The vorticity at which a superconducting disc nucleates in a non-uniform field

The linearized Ginzburg–Landau operator H = (−i∇ − A)² + 4r² acts on the continuum disc r < 1, with ∂ψ/∂r = 0 at r = 1. The field is B = −4 + 4r², so A_φ = −2r + r³. Which angular factor e^(imφ) has the lowest level E, and what is E?

Bounds are rounded outwards (lower ones down, upper ones up). Gaps come from the printed numbers.

The enclosed flux is Φ = −2r² + r⁴ quanta, and sector m has the potential (m − Φ)²/r² + 4r². Since −1 ≤ Φ ≤ 0, any m < −1 or m > 0 has a higher potential everywhere than the nearer of those two, and can't be lowest. Put x = r² and write the radial function as r^|m| f(x). For f > 0 obeying the boundary conditions, a sector's lowest level lies within the range of Hf/f (Barta). When its numerator and denominator are expanded in x^j(1 − x)^(n − j), with n the larger degree, Hf/f is a weighted mean of the ratios of their coefficients. Numerical solutions suggest separating the sectors at 3.5.

m = 0: Hf = −4x f″ − 4f′ + (8x − 4x² + x³)f, with f′(1) = 0.
  f = 5 − 2x + x², f′ = −2 + 2x,
  Hf/f = (8 + 24x − 36x² + 21x³ − 6x⁴ + x⁵)/(5 − 2x + x²).
The ratios are 8/5 ≈ 1.60, 64/23 ≈ 2.78, 140/43 ≈ 3.26, 137/41 ≈ 3.34, 64/20 ≈ 3.20, 12/4 ≈ 3.00, all below 3.5.

m = −1: Hf = −4x f″ − 8f′ − (4 − 10x + 4x² − x³)f, with f′(1) = −½f(1).
  f = 17 − 16x + 9x² − 2x³, f′ = −16 + 18x − 6x²,
  Hf/f = (60 + 18x − 168x² + 179x³ − 72x⁴ + 17x⁵ − 2x⁶)/(17 − 16x + 9x² − 2x³).
The ratios are 60/17 ≈ 3.53, 378/86 ≈ 4.40, 822/184 ≈ 4.47, 887/214 ≈ 4.14, 537/143 ≈ 3.76, 188/52 ≈ 3.62, 32/8 ≈ 4.00, all above 3.5.

So the ground state has m = 0. Polynomials fitted to flatten Hf/f about the numerical energies, checked exactly, for it and for m = −1, which lies about 1.22 higher:
degree | E ≥ | E ≤ | m = −1 level ≥ | ≤ | E's gap/splitting | seconds
3 | 2.62 | 2.89 | 3.72 | 4.24 | 0.22 | 0.02
4 | 2.755 | 2.792 | 3.962 | 4.035 | 0.030 | 0.02
6 | 2.77475 | 2.77526 | 3.99952 | 4.00047 | 4.2e-4 | 0.03
8 | 2.7750133 | 2.7750176 | 3.9999961 | 4.0000039 | 3.5e-6 | 0.03

The candidate sectors' lowest levels are about 4.00000 (m = −1) and 2.77502 (m = 0). The commutator bound H ≥ −B + 4r² would claim 4, which is false here: it omits a boundary term.

The lowest sector as B is scaled:
factor | m | lower | upper
0.3 | 0 | 1.9923 | 1.9924
0.55 | 0 | 2.1762 | 2.1763
0.85 | 0 | 2.5377 | 2.5378
1 | 0 | 2.7750 | 2.7751
1.1 | 0 | 2.9537 | 2.9538